A Delsarte–Yudin test of the 2-element subsets of 12 objects with all antipodes as a ground state of 1/r⁴ on S¹⁰

N = 132 classical particles lie on the unit sphere in ℝ¹¹, and r is the chord between two. The energy E sums 1/r⁴ over all 8646 pairs, and E₀ is its minimum. The candidate is the vectors in ℝ¹² with 2 entries 10 and 10 entries −2, normalized, in the hyperplane of zero sum, together with their negatives.

Bounds are rounded outwards (lower ones down, upper ones up). Unlike other decimals, differences from a bound (also as percentages) use its printed value, and shares of the slack are rounded so that they add up.

Each has squared length 240. Moving j of the positive entries, in C(2, j) C(10, j) ways, lowers the dot product by 144j, so the inner product of the unit vectors is 1 − (3/5)j. The negatives repeat each count with the opposite sign.

With t = x·y = 1 − r²/2, a pair has f(t) = 1/(2 − 2t)². The zonal polynomials of S¹⁰ are P₁ = t, P₂ = (11t² − 1)/10, P₃ = (13t³ − 3t)/10, P₄ = (65t⁴ − 26t² + 1)/40, P₅ = (17t⁵ − 10t³ + t)/8, … Decimals are calculated from unrounded values, and then rounded.
t | partners n | f | P₂ | P₃ | P₄ | P₅
−1 | 1 | 1/16 | 1 | −1 | 1 | −1
−2/5 | 20 | 25/196 | 19/250 | 23/625 | −187/5000 | 103/12500
−1/5 | 45 | 25/144 | −7/125 | 31/625 | 1/625 | −49/3125
1/5 | 45 | 25/64 | −7/125 | −31/625 | 1/625 | 49/3125
2/5 | 20 | 25/36 | 19/250 | −23/625 | −187/5000 | −103/12500
So E/N = ½ Σ n f = 1182389/56448. The candidate's structure factors S_k = 1 + Σ n P_k are S₁ = 0, S₂ = 0, S₃ = 0, S₄ = 81/125, S₅ = 0, so it's a 3-design. Any configuration's S_k are sums of squares, and for h = Σ c_k P_k,
2E/N = 132c₀ − h(1) + Σ n (f − h) + Σ_(k≥1) c_k S_k.
A bound needs h ≤ f and c₁, c₂, … ≥ 0.

In an ideal 4-design, the 131 partners would have Σt = −1, Σt² = 11, Σt³ = −1, Σt⁴ = 23/13. Radau quadrature puts them at −1 and the roots of 13t² − 1, that is at −1, −0.2774, 0.2774, with weights 1, 65, 65. Let h touch f nearby. The divided differences of f at −1, −1/4, −1/4, 1/4, 1/4 are
order 0: 1/16, 4/25, 4/25, 4/9, 4/9
order 1: 13/100, 32/125, 128/225, 32/27
order 2: 21/125, 704/1125, 832/675
order 3: 412/1125, 4096/3375
order 4: 2288/3375
Newton's products expand as
t + 1 = 1 + P₁
(t + 1)(t + 1/4) = 15/44 + (5/4) P₁ + (10/11) P₂
(t + 1)(t + 1/4)² = 35/176 + (165/208) P₁ + (15/11) P₂ + (10/13) P₃
(t + 1)(t + 1/4)²(t − 1/4) = 205/9152 + (175/832) P₁ + (47/88) P₂ + (25/26) P₃ + (8/13) P₄
So h = 40129/118800 + (6784/8775) P₁ + (37652/37125) P₂ + (8192/8775) P₃ + (1408/3375) P₄. The slack f − h = (16/3375)(t + 1)(t + 1/4)²(t − 1/4)²(173 − 143t)/(1 − t)² is nonnegative on [−1, 1). Hence E₀/N ≥ (132c₀ − h(1))/2 = (132 × 40129/118800 − 4171/1200)/2, and
20.555 ≤ E₀/N ≤ 20.947.

These bounds differ by 0.392, which is 11% of the 3.62 saved over random positions. Of the slack, 8.1% comes from t = −2/5, 1.6% from t = −1/5, 3.7% from t = 1/5, 52.0% from t = 2/5 and 34.6% from S₄. The candidate is not a ground state: numerical descent reaches a verified E/N ≤ 20.698, which is below the candidate's E/N by 0.249, or 64% of the gap. So 20.555 ≤ E₀/N ≤ 20.698.

Lower degrees give 16.1 (degree 1, contacts at −0.008), 18.0 (degree 2, contacts at −1, 0.077) and 20.32 (degree 3, contacts at −0.333, 0.25).